Is there a gap in a qutrit chain with the moves 01 ↔ 11 and 12 ↔ 22?

Each site of an infinite chain has the states |0⟩, |1⟩, |2⟩, and H = Σhᵢ, where hᵢ acts on 2 consecutive sites as 3P₁ + P₂, with orthogonal projectors on
P₁: 3|01⟩ − |11⟩
P₂: 2|12⟩ + |22⟩
Bound Δ, the infimum of the positive spectrum over all finite defects and domain walls between zero-energy states.

All bounds are rounded outwards (lower ones down, upper ones up). The percentage width comes from the printed bounds, as does the percentage after “at least”, which is rounded down.

Up to period 3, the repeating patterns on which no term acts are 0, 02, 002 and 021.

Upper bounds. H maps a finite defect in such patterns only to other shapes and positions of it, and any positive level among these is at least Δ. A search of hundreds of defects for low levels gave these examples:
- …000 201 000… and …000 211 000… form a closed class, which stays in place. On it 10H = [[27,−9], [−9,3]]. Here there is 1 zero mode, and the next level is 3.
- …000 2001 000…, …000 2011 000…, …000 2111 000… and …000 2101 000… form a closed class, which stays in place. On it 10H = [[27,−9,0,0], [−9,30,−9,0], [0,−9,6,−9], [0,0,−9,27]]. Here there is 1 zero mode, and the next level is (30 − 3√10)/10 ≤ 2.052.
- …000 2000001 000… belongs to a closed class of 32 shapes, which stays in place. Here there is 1 zero mode, and the next level is at most 1.461.
- …0202 2 000… reaches more than 1000 shapes. Keeping 3, 10, 40, 200, 1000 of them, always adding the narrowest neighbour (widths up to 3, 4, 5, 7, 8), and minimizing ⟨H²⟩/⟨H⟩, which ignores zero modes, gives Δ ≤ 0.157, 0.125, 0.0918, 0.0825, 0.0749.

On 3 sites, h₁+h₂ splits the strings on which it acts into connected classes:
001 011 101 111: [[27,−9,0,0], [−9,30,0,−9], [0,0,27,−9], [0,−9,−9,6]]/10, characteristic polynomial x(x − 3)(10x² − 60x + 81), eigenvalues 0, (30 − 3√10)/10, 3, (30 + 3√10)/10
010 110 (and 1 more with this spectrum): [[27,−9], [−9,3]]/10, eigenvalues 0, 3
012 022 112 122 212 222: [[35,4,−9,0,0,0], [4,2,0,0,0,0], [−9,0,11,4,0,0], [0,0,4,10,0,4], [0,0,0,0,8,4], [0,0,0,4,4,4]]/10, characteristic polynomial x(x − 1)(625x⁴ − 3750x³ + 5875x² − 2750x + 276), eigenvalues 0, 0.137, 0.585, 1, 1.43, …
120 220 (and 1 more with this spectrum): [[4,2], [2,1]]/5, eigenvalues 0, 1

Lower bounds. Let εₘ be the least nonzero level of m consecutive terms with open ends. Terms more than 1 apart commute, so their products are ≥ 0, and ‖h‖ ≤ 3. Squaring the block and adding its translates, as Knabe did, then gives Δ ≥ (mεₘ − 3)/(m − 1), which no length below makes positive. More flexibly, a semidefinite program makes Σᵢⱼhᵢhⱼ/(m − |i − j|) − γΣhᵢ/m + Y⊗1 − 1⊗Y ≥ 0 on the block, where Y acts on the excited states of m − 1 terms, within each class of strings that they connect. Over all translates Y cancels and only distant products are missing, so H² ≥ γH and Δ ≥ γ.
m | largest matrix | εₘ ≥ | in the class of | unknowns in Y | γ | seconds
2 | 6 | 0.1370 | 012 | 2 | fails (≈ −0.26) | 0.02
3 | 18 | 0.1054 | 0012 | 25 | 0.0367 | 0.08
4 | 54 | 0.0910 | 00012 | 236 | 0.0543 | 0.3
5 | 162 | 0.0820 | 000012 | 2098 | 0.0575 | 6

What mattered at m = 4. Each version of that inequality is limited by a worst block state (uncertified), whose products at distance 0, 1, … add up to about the best γ, in units of its energy. With Y = 0 it has 9, 30, 37, 24% of its energy on successive terms, whereas Y forces equal shares.
version | % of its energy in the leading parts of h | products by distance | γ
Y = 0 | P₂: 68, P₁: 32 | 1.634, −1.999, 0.003, 0.001 | none
no products beyond distance 1 | P₂: 73, P₁: 27 | 1.542, −1.625 | none
full | P₂: 84, P₁: 16 | 1.3239, −1.3110, 0.0406, 0.0008 | 0.0543

So 0.0575 ≤ Δ ≤ 0.0749, a width of 23% of the upper bound. The level ε₅ exceeds Δ by at least 9.4%.